Ground state of a quantum graph with one independent loop and seven Dirichlet ends

The wires are AB, BC, BD, CE, DF, EG, FK, GH, HI, HK, IJ, CO, DO, EO, FO, GO, IO, KO of length 1. On each, the Hamiltonian is −d²/dx². At an end marked O, ψ = 0. At the vertices A to K, ψ is continuous and its outgoing slopes add up to zero. Bound the lowest level λ₁.

Bounds are rounded outwards (lower ones down, upper ones up), and the tabulated energies are rounded up. Gaps come from the printed bounds.

The total length is 18, and cutting AB or IJ would isolate a part from O, so rearrangement onto an interval with one free end gives λ₁ ≥ π²/1296 ≥ 0.00761.

The torsion function w solves −w″ = 1. Its vertex values, named after the vertices, obey Σ(own − neighbour's)/ℓ = Σℓ/2, summed over a vertex's wires, of lengths ℓ:

2A − 2B = 1
−2A + 6B − 2C − 2D = 3
−2B + 6C − 2E = 3
−2B + 6D − 2F = 3
−2C + 6E − 2G = 3
−2D + 6F − 2K = 3
−2E + 6G − 2H = 3
−2G + 6H − 2I − 2K = 3
−2H + 6I − 2J = 3
−2I + 2J = 1
−2F − 2H + 6K = 3

So (A, B, C, D, E, F, G, H, I, J, K) = (37, 32, 22, 22, 19, 19, 20, 26, 23, 28, 20)/10.

wire | ℓ | w, with x from the first end | maximum | ∫w | ∫w²
AB | 1 | 37/10 − x²/2 | 37/10 at A | 53/15 | 12.507
BC | 1 | 16/5 − x/2 − x²/2 | 16/5 at B | 2.783 | 7.832
BD | 1 | 16/5 − x/2 − x²/2 | 16/5 at B | 2.783 | 7.832
CE | 1 | 11/5 + x/5 − x²/2 | 2.220 at x = 1/5 | 32/15 | 4.560
DF | 1 | 11/5 + x/5 − x²/2 | 2.220 at x = 1/5 | 32/15 | 4.560
EG | 1 | 19/10 + 3x/5 − x²/2 | 52/25 at x = 3/5 | 61/30 | 4.137
FK | 1 | 19/10 + 3x/5 − x²/2 | 52/25 at x = 3/5 | 61/30 | 4.137
GH | 1 | 2 + 11x/10 − x²/2 | 13/5 at H | 2.383 | 5.712
HI | 1 | 13/5 + x/5 − x²/2 | 2.620 at x = 1/5 | 38/15 | 6.427
HK | 1 | 13/5 − x/10 − x²/2 | 13/5 at H | 2.383 | 5.712
IJ | 1 | 23/10 + x − x²/2 | 14/5 at J | 79/30 | 6.957
CO | 1 | 11/5 − 17x/10 − x²/2 | 11/5 at C | 1.183 | 1.805
DO | 1 | 11/5 − 17x/10 − x²/2 | 11/5 at D | 1.183 | 1.805
EO | 1 | 19/10 − 7x/5 − x²/2 | 19/10 at E | 31/30 | 1.370
FO | 1 | 19/10 − 7x/5 − x²/2 | 19/10 at F | 31/30 | 1.370
GO | 1 | 2 − 3x/2 − x²/2 | 2 at G | 13/12 | 1.508
IO | 1 | 23/10 − 9x/5 − x²/2 | 23/10 at I | 37/30 | 1.963
KO | 1 | 2 − 3x/2 − x²/2 | 2 at K | 13/12 | 1.508

For a positive function, the least value of −w″/w is a lower bound (Barta), so λ₁ ≥ 1/max w ≥ 0.2702. As a trial state, w gives λ₁ ≤ ∫w/∫w² ≈ 35.20/81.70, at most 0.4309.

Grounding one more vertex (ψ = 0 there) gives a lowest level of at most λ₂. The new torsion function peaks at 2.755 for A, 2.712 for B, 2.7025 for C, 2.7025 for D, 3.194 for E, 3.194 for F, 3.463 for G, 7/2 for H, 105/29 for I, 3.662 for J and 3.463 for K. With C grounded it has A = 369/158, B = 145/79, D = 132/79, E = 83/79, F = 265/158, G = 261/158, H = 190/79, I = 174/79, J = 427/158, K = 147/79 and peaks at J, so Barta gives λ₂ ≥ 0.370.

The energy of w is 35.20/81.70 ≈ 0.430845, and its variance is 18/81.70 − 0.430845² ≈ 0.03469. Temple's inequality needs λ₂ above that energy, so 0.37 is of no use with w. Each further step solves −v″ = w and replaces w by v. The table gives its energy and variance, and Temple's bound both with λ₂ ≥ 0.37 and with λ₂ ≥ 0.564, which an exact count of levels proves.

step | upper | variance | lower, with 0.37 | with 0.564 | smaller gap/upper | time so far
1 | 0.43085 | 0.03469 | no bound | 0.1703 | 60% | <1 ms
2 | 0.41781 | 0.00147 | no bound | 0.4077 | 2.4% | 2 ms
3 | 0.41487 | 0.00046 | no bound | 0.4117 | 0.76% | 5 ms
4 | 0.41361 | 0.000214 | no bound | 0.4121 | 0.37% | 7 ms

With the bound on λ₂ at 1.36 times the last energy, this converges slowly. On a wire of length ℓ, a solution of energy k² is fixed by its end values, which allows an exact count. The number of levels below k² is Σ⌊kℓ/π⌋ plus the number of negative Gaussian pivots of the vertex matrix with diagonal Σ cot kℓ and off-diagonals −1/sin kℓ.

Here every kℓ is below π, so only the pivots count.

k | pivots, A to K | count
0.642 | 1.34, 1.93, 2.57, 1.75, 2.42, 2.08, 2.67, 2.97, 3.07, 0.430, 0.0048 | 0
0.6421 | 1.34, 1.93, 2.56, 1.75, 2.42, 2.08, 2.67, 2.97, 3.07, 0.430, −0.0029 | 1

The count alone gives 0.41216 ≤ λ₁ ≤ 0.41230.